Sturmian bounds for H₆⁵⁺ as a piece of the triangular lattice

Nuclei 1–6, each of charge 1, are fixed in the xy plane at (0,1), (2,1), (3,0), (3,2), (4,3) and (5,2), with x in units of 1 and y in units of √3. An electron in ℝ³, at distances r₁, …, r₆ from them, has H = −½Δ − 1/r₁ − … − 1/r₆ in atomic units. We enclose its ground energy E.

Bounds are rounded outwards (lower ones down, upper ones up), and the ratios Mv/v up for E's lower bound and down for its upper one. Gaps and percentages of −E come from the printed bounds.

The point group is Cs, and no two sites are equivalent. The table gives the distances Rᵢⱼ, the potential of the other charges Zⱼ, and ⟨H⟩ (rounded up) in each nucleus's own 1s orbital. Distances, overlaps and matrices are shown rounded, but used unrounded.
site | to 1 | to 2 | to 3 | to 4 | to 5 | to 6 | Σ Zⱼ/Rᵢⱼ | 1s energy
1 | 0 | 2 | 3.46 | 3.46 | 5.29 | 5.29 | 1.46 | −1.92
2 | 2 | 0 | 2 | 2 | 4 | 3.46 | 2.04 | −2.45
3 | 3.46 | 2 | 0 | 3.46 | 5.29 | 4 | 1.52 | −1.98
4 | 3.46 | 2 | 3.46 | 0 | 2 | 2 | 2.08 | −2.49
5 | 5.29 | 4 | 5.29 | 2 | 0 | 2 | 1.63 | −2.07
6 | 5.29 | 3.46 | 4 | 2 | 2 | 0 | 1.73 | −2.17
Site 4 gives E ≤ −2.49, and merging all 6 units of charge gives E ≥ −18.

In the inner product of −½Δ + k²/2, k/rᵢ = Σₙ Pᵢₙ/n, where Pᵢₙ projects on the n² Sturmians of shell n about site i (hydrogen orbitals, all with exponent k). So H ≥ −k²/2 exactly when K = Σ ZᵢPᵢₙ/n is at most k (Birman–Schwinger). Past shell N, replacing 1/n by 1/(N+1) raises K and gives a lower bound on E, while replacing it by 0 gives an upper bound. As Σₙ Pᵢₙ = 1, either leaves a finite matrix.

For N = 1, K ≤ 3 + ½Σ ZᵢPᵢ₁, and that sum's nonzero eigenvalues are those of Mᵢⱼ = S(Rᵢⱼ)Zⱼ, with the overlap S(R) = (1+kR)e^(−kR). For a positive v, the top one lies between the least and greatest (Mv)ᵢ/vᵢ (Collatz–Wielandt). At k = 3.55, S(2) = 0.0067 and the rest are under 0.0005. With v = 1 the greatest ratio is 1.021. So K ≤ 3 + 1.021/2 ≤ 3.55, and E ≥ −6.30125.
For the upper bound, K ≥ Σ ZᵢPᵢ₁. At k = 1.48, S(2) = 0.205, S(3.46) = 0.036, S(4) = 0.019 and S(5.29) = 0.0035. Here are M and a v:
M | 1 | 2 | 3 | 4 | 5 | 6 | v | Mv/v
1 | 1 | 0.205 | 0.036 | 0.036 | 0.004 | 0.004 | 2 | 1.551
2 | 0.205 | 1 | 0.205 | 0.205 | 0.019 | 0.036 | 4 | 1.516
3 | 0.036 | 0.205 | 1 | 0.036 | 0.004 | 0.019 | 2 | 1.581
4 | 0.036 | 0.205 | 0.036 | 1 | 0.205 | 0.205 | 5 | 1.521
5 | 0.004 | 0.019 | 0.004 | 0.205 | 1 | 0.205 | 4 | 1.483
6 | 0.004 | 0.036 | 0.019 | 0.205 | 0.205 | 1 | 4 | 1.509
So K reaches 1.483 ≥ 1.48, and E ≤ −1.0952.

More shells, with k tuned, give these bounds in interval arithmetic. Only functions invariant under Cs are needed, as the ground state is positive.
N | functions | tail 6/(N+1) | lower | upper | gap/(−E) | time
1 | 6 | 3 | −6.16 | −1.12 | 190% | 70 ms
2 | 24 | 2 | −3.72 | −1.60 | 80% | 60 ms
3 | 60 | 3/2 | −3.00 | −2.02 | 37% | 60 ms
4 | 120 | 6/5 | −2.79 | −2.33 | 17% | 80 ms
6 | 336 | 6/7 | −2.686 | −2.596 | 3.4% | 0.2 s
8 | 720 | 2/3 | −2.671 | −2.643 | 1.1% | 1.0 s
11 | 1716 | 1/2 | −2.666 | −2.654 | 0.45% | 6.6 s
From N = 6 to 11 the gap falls like N^−3.3. The upper bound passes site 4's −2.49 by N = 6. An uncertified Ritz calculation in 294 Gaussians gives −2.661.

A cut only misprices the weight beyond it. Here, uncertified, are the N = 11 trial state's weights ⟨Pᵢₙ⟩ in percent, the Gaussians' ⟨1/rᵢ⟩ = −∂E/∂Zᵢ, and the same derivative of the N = 2 lower bound.
site | n=1 | 2 | 3 | 4 | 5 | 6 | n>6 | ⟨1/rᵢ⟩ | at N=2
1 | 1.4 | 5.2 | 15.1 | 24.2 | 21.9 | 14.7 | 17.5 | 0.341 | 0.855
2 | 24.2 | 23.9 | 21.4 | 17.8 | 8.0 | 2.4 | 2.3 | 0.713 | 1.07
3 | 2.0 | 6.8 | 17.8 | 26.1 | 21.8 | 13.3 | 12.2 | 0.367 | 0.857
4 | 39.1 | 30.8 | 18.0 | 8.3 | 2.3 | 0.4 | 1.1 | 0.904 | 1.46
5 | 5.3 | 13.5 | 24.6 | 23.9 | 14.4 | 8.4 | 9.9 | 0.452 | 1.20
6 | 8.3 | 17.6 | 27.0 | 23.2 | 12.5 | 5.9 | 5.5 | 0.514 | 1.22
So ⟨−½Δ⟩ ≈ −2.661 + 0.341 + 0.713 + 0.367 + 0.904 + 0.452 + 0.514 ≈ 0.63. Cutting only some sites from 8 shells to 2 drops the lower bound from −2.671 to −2.874 for {1} (7.6% of −E), −2.855 for {3} (6.9%), −2.828 for {5} (5.9%), −2.795 for {6} (4.7%), −2.750 for {2} (3.0%) and −2.701 for {4} (1.1%).

Taking one nucleus away, with the others fixed, releases its repulsion less the rise in E:
removed | N | new E | repulsion lost | net energy released
1 | 10 | [−2.369, −2.357] | [1.455, 1.456] | [1.146, 1.171]
2 | 10 | [−2.199, −2.184] | [2.038, 2.039] | [1.556, 1.584]
3 | 10 | [−2.347, −2.335] | [1.516, 1.517] | [1.185, 1.210]
4 | 10 | [−2.062, −2.046] | [2.077, 2.078] | [1.457, 1.486]
5 | 10 | [−2.3167, −2.3068] | [1.627, 1.628] | [1.267, 1.291]
6 | 12 | [−2.2731, −2.2662] | [1.727, 1.728] | [1.327, 1.348]
Losing nucleus 2 provably releases most among these.